Quenched free energy of a disordered Blume–Capel chain

An infinite chain has spins σ = 0, ±1. A step adds a spin, with weight x^(1 + σσ′) for its bond, times u if it is ±1 or v if it is 0. Steps are independently of type A with (u, v) = (1, 5), B with (u, v) = (5, 1) or C with (u, v) = (1, 1), with probabilities 1/2, 1/4 and 1/4, and x = 2 throughout. Bound γ = lim ⟨ln Z⟩/N = −βf per step.

Bounds are rounded outwards (lower ones down, upper ones up), as are the least and greatest ratios below. Gaps come from the printed numbers.

The state is the last spin, ±1 or 0. From the old state (row) to the new (column), the transfer matrices are A = [5 10; 4 10], B = [25 2; 20 2] and C = [5 2; 4 2].

By Jensen, averaging Z itself bounds γ from above: (1/2)A + (1/4)B + (1/4)C = [10 6; 8 6] has the characteristic polynomial λ² − 16λ + 12 and top eigenvalue 8 + 2√13 ≈ 15.2111, so γ ≤ 2.7221. Multiplying each type's matrix by some c > 0 only adds ⟨ln c⟩ to γ, but can improve this annealed bound (Morita). Annealing shifts the types' frequencies to 0.461, 0.429 and 0.110, and c = (2, 1, 4) counters that. It gives [65 50; 52 50]/4, with eigenvalue (115 + 25√17)/8 ≈ 27.2597, and subtracting (1/2) ln 2 + (1/4) ln 4 leaves γ ≤ 2.6123. Such weights on runs of 2 and 3 steps give 2.6114751 and 2.6114750. From below, ln Z is convex in the entries' logarithms, so each entry may be replaced by its geometric mean: [7.4767 4.4721; 5.9814 4.4721] has eigenvalue 11.3602, and γ ≥ 2.4301.

End the product of matrices with the column e = (1, 1), which doesn't change γ. A step M after the k steps W multiplies Z by a weighted mean of the ratios of WMe's components to We's, whatever came earlier. So the mean logarithms of the least and greatest ratio bound γ.
k = 0: Ae = (15, 14): 14 to 15; Be = (27, 22): 22 to 27; Ce = (7, 6): 6 to 7. So (1/2) ln 14 + (1/4) ln 22 + (1/4) ln 6 ≤ γ ≤ (1/2) ln 15 + (1/4) ln 27 + (1/4) ln 7, or 2.540 ≤ γ ≤ 2.665.
k = 1: AAe = (215, 200): 100/7 to 43/3; ABe = (355, 328): 164/7 to 71/3; ACe = (95, 88): 44/7 to 19/3; BAe = (403, 328): 164/11 to 403/27; BBe = (719, 584): 292/11 to 719/27; BCe = (187, 152): 76/11 to 187/27; CAe = (103, 88): 44/3 to 103/7; CBe = (179, 152): 76/3 to 179/7; CCe = (47, 40): 20/3 to 47/7. So 2.6085 ≤ γ ≤ 2.6136.
k = 2: AAAe = (3075, 2860): 143/10 to 615/43; AABe = (5055, 4700): 47/2 to 1011/43; AACe = (1355, 1260): 63/10 to 271/43; ABAe = (5295, 4892): 1223/82 to 1059/71; ABBe = (9435, 8716): 2179/82 to 1887/71; ABCe = (2455, 2268): 567/82 to 491/71; ACAe = (1395, 1292): 323/22 to 279/19; ACBe = (2415, 2236): 559/22 to 483/19; ACCe = (635, 588): 147/22 to 127/19; BAAe = (5775, 4700): 1175/82 to 14.331; BABe = (9531, 7756): 1939/82 to 23.651; BACe = (2551, 2076): 519/82 to 6.331; BBAe = (10731, 8716): 14.924 to 14.925; BBBe = (19143, 15548): 26.623 to 26.625; BBCe = (4979, 4044): 6.924 to 6.925; BCAe = (2751, 2236): 559/38 to 14.712; BCBe = (4779, 3884): 971/38 to 25.557; BCCe = (1255, 1020): 255/38 to 6.712; CAAe = (1475, 1260): 315/22 to 14.321; CABe = (2431, 2076): 519/22 to 23.602; CACe = (651, 556): 139/22 to 651/103; CBAe = (2671, 2268): 567/38 to 14.922; CBBe = (4763, 4044): 1011/38 to 26.609; CBCe = (1239, 1052): 263/38 to 6.922; CCAe = (691, 588): 147/10 to 691/47; CCBe = (1199, 1020): 51/2 to 1199/47; CCCe = (315, 268): 67/10 to 315/47. The unrounded ratios give 2.61135 ≤ γ ≤ 2.61156.

Gaps are relative to the plain annealed bound's excess over the last row's midpoint, 0.111.
k | sequences | γ ≥ | γ ≤ | gap | time
2 | 27 | 2.61135 | 2.61156 | 0.19% | <0.01 s
3 | 81 | 2.6114703 | 2.6114783 | 0.0072% | <0.01 s
4 | 243 | 2.61147472 | 2.61147505 | 0.00030% | <0.01 s
5 | 729 | 2.611474902 | 2.611474915 | 1.2×10⁻⁵% | <0.01 s

The periodic chain ABCA = [11565 24550; 10684 22680] grows at 2.6103 per step, below γ. Long pure stretches, with eigenvalues (15 + √185)/2, (27 + √689)/2 and (7 + √41)/2, give 2.6262, above γ.